Diffusion coefficient of an exclusion process with longer or concerted jumps

Each site of an infinite chain is empty (0) or holds a particle (1). Strings of adjacent sites change at these rates:
0101 ⇌ 0011: 1 both ways
1100 ⇌ 1010: 1 both ways
1101 ⇌ 1011: 1 both ways
1100 ⇌ 0011: 1/2 both ways
In equilibrium the sites are independent, and 0, 1 have probabilities 3/4, 1/4. Particles are conserved, so there is no gap: if nothing else is conserved, hydrodynamics predicts that a wave of small wave number k relaxes at the rate Dk². Bound the Green–Kubo coefficient D.

Bounds are rounded outwards (lower ones down, upper ones up). Percentages come from the printed bounds, and the one after “at least” is rounded down.

The density is 1/4, and the particle number's variance per site is χ = 3/16. By the Varadhan–Spohn formula, Dχ is the infimum of ΣPc(d + δG)². The sum is over the forward moves, of probability P, rate c and particle displacement d, and δG is the change in any weighted count G of local patterns. G = 0 gives Dχ ≤ (9/256) + (9/256) + (3/256) + (9/256)(1/2)(16) = 93/256, so D ≤ 31/16.

Upper bounds. Let N count a pattern, with * for any site. Scaling one count optimally removes b²/A, where b = ΣPc·d·δG and A = ΣPc·δG². For G = N(1*11) − N(11*1), the flux Pc, in units of 1/131072, splits by (d, δG) as (1, −1): 3780, (1, 0): 5406, (1, 1): 1080, (1, 2): 486, (4, −2): 81, (4, −1): 702, (4, 0): 1521. The distinct gains from a pattern of up to 4 sites that contains no 0, alone or less its mirror image:
G | b | A | D ≤
N(1*11) | −81/4096 | 0.03159 | 1.872
N(1*11) − N(11*1) | −81/2048 | 0.05974 | 1.798

Lower bounds. Take other reversible rates a, of either sign, on the same moves, such that forward minus backward rates in a window equal h(window less its last site) − h(window less its first). Then ΣPa·δG = 0 for every G, and Cauchy–Schwarz gives Dχ ≥ (ΣPad)²/Σ(Pa²/c).
With each rule padded to 4 sites, take a = 1 for 0101→0011, 1 for 1100→1010, 6 for 1101→1011, 4 for 1100→0011. Then h = 5[*11] − [1*1] + 5[11*] − 4[111], where brackets test a pattern. So Dχ ≥ (45/64)²/(207/128), and D ≥ 75/46.
With each rule padded to 6 sites, take a = 1 for 001010→000110, 1 for 101010→100110, 1 for 011000→010100, 1 for 011001→010101, 3 for 011010→010110, 2 for 011011→010111, 2 for 111010→110110, 1 for 111011→110111, 2 for 011000→000110, 2 for 011001→000111, 2 for 111000→100110, 2 for 111001→100111, and otherwise 0. Then h = 3[**11*] − [**111] − [*1*1*] + [*1*11] + 3[*11**] − 3[*111*] + [11*1*] − [111**]. So Dχ ≥ (93/256)²/(843/2048), and D ≥ 961/562.

Optimizing over all patterns, or all such rates, within a window:
sites | independent choices of a | D ≥ | D ≤ | seconds
2 | – | – | 1.938 | <0.01
3 | – | – | 1.938 | <0.01
4 | 2 | 1.6306 | 1.798 | 0.01
5 | – | – | 1.7959 | 0.02
6 | 4 | 1.714 | 1.7931 | 0.07
7 | – | – | 1.7918 | 0.4
8 | 10 | 1.776 | 1.7916 | 1
10 | 34 | 1.7858 | – | 1

So 1.7858 ≤ D ≤ 1.7916, a width of 0.32% of the upper bound. The uncorrelated estimate G = 0 is too high by at least 8.1%. With the same rates at other densities (a on 8 sites, G on 7):
density | bound from G = 0 | D ≥ | D ≤
1/28 | 0.3457 | 0.3403 | 0.3408
1/10 | 0.9100 | 0.8734 | 0.8768
1/2 | 2.750 | 2.445 | 2.477
3/4 | 2.438 | 2.246 | 2.268